Making a bootstrap see the offset charge of a circuit of four Josephson junctions on three islands

Superconducting islands 1, 2 and 3 and the ground, 0, are joined by the junctions 1–0, 1–2, 1–3 and 2–3 (area 0.75). A junction of the default area, 1, has capacitance C and Josephson energy 0.5, in units of e²/2C. A further capacitance C joins each of 1–0, 2–0 and 3–0. H = 4(n − g)ᵀc⁻¹(n − g) + V, where c is the capacitance matrix in units of C, nⱼ = −i ∂/∂φⱼ counts Cooper pairs, with no cut-off, the offset charges are g = (0.25, 0.25, 0.25), and
  V = −0.5 cos φ₁ − 0.5 cos(φ₁ − φ₃) − 0.5 cos(φ₁ − φ₂) − 0.375 cos(φ₂ − φ₃).
Bound the ground energy E₀.

Bounds, including those on the charging energy, ε and the shift, are rounded outwards (lower ones down, upper ones up). Gaps and percentages come from the printed numbers.

Here c = [4, −1, −1; −1, 2.75, −0.75; −1, −0.75, 2.75], so the charging energy at g = 0 is (28n₁² + 28n₁n₂ + 28n₁n₃ + 40n₂² + 32n₂n₃ + 40n₃²)/21. With the offsets it is (112n₁² + 112n₁n₂ + 112n₁n₃ + 160n₂² + 128n₂n₃ + 160n₃² − 112n₁ − 140n₂ − 140n₃ + 49)/84. With uⱼ = exp(iφⱼ), n − g has the same commutators as n, so squares alone can't prove more than the ground energy at g = 0. But charges are integers, which makes each of these products P nonnegative:
  n₁(n₁ − 1), n₂(n₂ − 1), n₃(n₃ − 1), (n₁ + n₂)(n₁ + n₂ − 1), (n₁ + n₃)(n₁ + n₃ − 1), (n₂ + n₃)(n₂ + n₃ − 1), (n₁ − n₃)(n₁ − n₃ − 1), (n₁ − n₂)(n₁ − n₂ − 1), (n₂ − n₃)(n₂ − n₃ − 1), (n₁ + n₂ + n₃)(n₁ + n₂ + n₃ − 1)

Subtracting
  0.4n₂(n₂ − 1) + 0.4n₃(n₃ − 1) + 0.2(n₂ + n₃)(n₂ + n₃ − 1) + 0.3(n₁ + n₂ + n₃)(n₁ + n₂ + n₃ − 1)
leaves the charging energy (434n₁² + 308n₁n₂ + 308n₁n₃ + 422n₂² + 220n₂n₃ + 422n₃² − 434n₁ − 322n₂ − 322n₃ + 245)/420, which is at least 0.2455 for all real n. Its offset can only raise the energy, so E₀ ≥ 0.2455 + min ε, where ε is the local energy of any exp F under (217n₁² + 154n₁n₂ + 154n₁n₃ + 211n₂² + 110n₂n₃ + 211n₃²)/210 + V. Take
  F = 0.28 cos φ₁ + 0.27 cos(φ₁ − φ₃) + 0.27 cos(φ₁ − φ₂) + 0.24 cos(φ₂ − φ₃)
  ∂₁F = −0.28 sin φ₁ − 0.27 sin(φ₁ − φ₃) − 0.27 sin(φ₁ − φ₂)
  ∂₂F = 0.27 sin(φ₁ − φ₂) − 0.24 sin(φ₂ − φ₃)
  ∂₃F = 0.27 sin(φ₁ − φ₃) + 0.24 sin(φ₂ − φ₃)
  ε = (−374666 − 442400 cos φ₁ − 105840 cos φ₂ − 105840 cos φ₃ + 85064 cos 2φ₁ − 411288 cos(φ₁ − φ₃) − 411288 cos(φ₁ − φ₂) − 124722 cos(φ₂ − φ₃) + 105840 cos(2φ₁ − φ₃) + 105840 cos(2φ₁ − φ₂) + 99873 cos(2φ₁ − 2φ₃) + 86022 cos(2φ₁ − φ₂ − φ₃) + 99873 cos(2φ₁ − 2φ₂) + 101088 cos(φ₁ + φ₂ − 2φ₃) + 101088 cos(φ₁ − 2φ₂ + φ₃) + 89856 cos(2φ₂ − 2φ₃))/2100000
A sum of squares proves ε ≥ −0.71, so E₀ ≥ −0.4645. On the charge states (−1, 0, 1), (−1, 1, 0), (0, 0, 0), (0, 0, 1), (0, 1, 0), (1, 0, 0),
  H = [181/84, −0.1875, −0.25, −0.25, 0, 0; −0.1875, 181/84, −0.25, 0, −0.25, 0; −0.25, −0.25, 7/12, 0, 0, −0.25; −0.25, 0, 0, 23/28, −0.1875, −0.25; 0, −0.25, 0, −0.1875, 23/28, −0.25; 0, 0, −0.25, −0.25, −0.25, 7/12],
and the vector (0.17, 0.17, 0.72, 0.57, 0.57, 1) gives E₀ ≤ 0.12.

Level L imposes ⟨O†O⟩ ≥ 0 on products of up to L of V's exponentials, or up to L − 1 and one charge, and ⟨O†PO⟩ ≥ 0 on products of up to L − 1. The duals are checked exactly. The gap is the distance to the best upper bound, relative to the shift E₀(g) − E₀(0) ≈ 0.262.

L | free moments | lower bound without P | with P | gap | seconds
1 | 38 | −0.49 | −0.39 | 1.4 | 0.07
2 | 340 | −0.2899 | −0.0433 | 0.097 | 8

A trial state with all |nⱼ| ≤ 9 gives E₀ ≤ −0.018. At g = 0, the last bound without P and a similar trial state put E₀(0) in [−0.2899, −0.2809], so the shift lies in [0.2376, 0.2719]. At level 2 the heaviest term with P is about 0.61 O†PO, with P = n₂(n₂ − 1) and O ≈ 1 + 0.1u₁ − 0.1u₁⁻¹ − 0.1u₁u₂⁻¹ − 0.1u₂⁻¹u₃ − 0.1u₁⁻¹u₂, rounded to tenths and without any smaller terms.

kept at level 2 (selected cases) | lower bound | part of the full gain
no P | −0.2899 | 0%
only ⟨P⟩ ≥ 0 | −0.1859 | 42.2%
only single islands' P | −0.1078 | 73.8%
only P = n₁(n₁ − 1) | −0.2594 | 12.4%
only P = n₂(n₂ − 1) | −0.2244 | 26.6%
only P = n₃(n₃ − 1) | −0.2244 | 26.6%
only P = (n₁ + n₂)(n₁ + n₂ − 1) | −0.2232 | 27.0%
only P = (n₁ + n₃)(n₁ + n₃ − 1) | −0.2232 | 27.0%
only P = (n₂ + n₃)(n₂ + n₃ − 1) | −0.1804 | 44.4%
only P = (n₁ + n₂ + n₃)(n₁ + n₂ + n₃ − 1) | −0.2460 | 17.8%
everything | −0.0433 | 100%

The last optimum without P has ⟨n⟩ = g, and its least ⟨P⟩ is ⟨(n₂ + n₃)(n₂ + n₃ − 1)⟩ = −0.16, which no integer charge allows.

As the first offset varies, with the products P shifted to follow it:

g₁ | E₀, from level 2 and a trial state
0 | [−0.058, −0.031]
0.2 | [−0.037, −0.009]
0.4 | [−0.084, −0.060]
0.6 | [−0.121, −0.100]
0.8 | [−0.112, −0.089]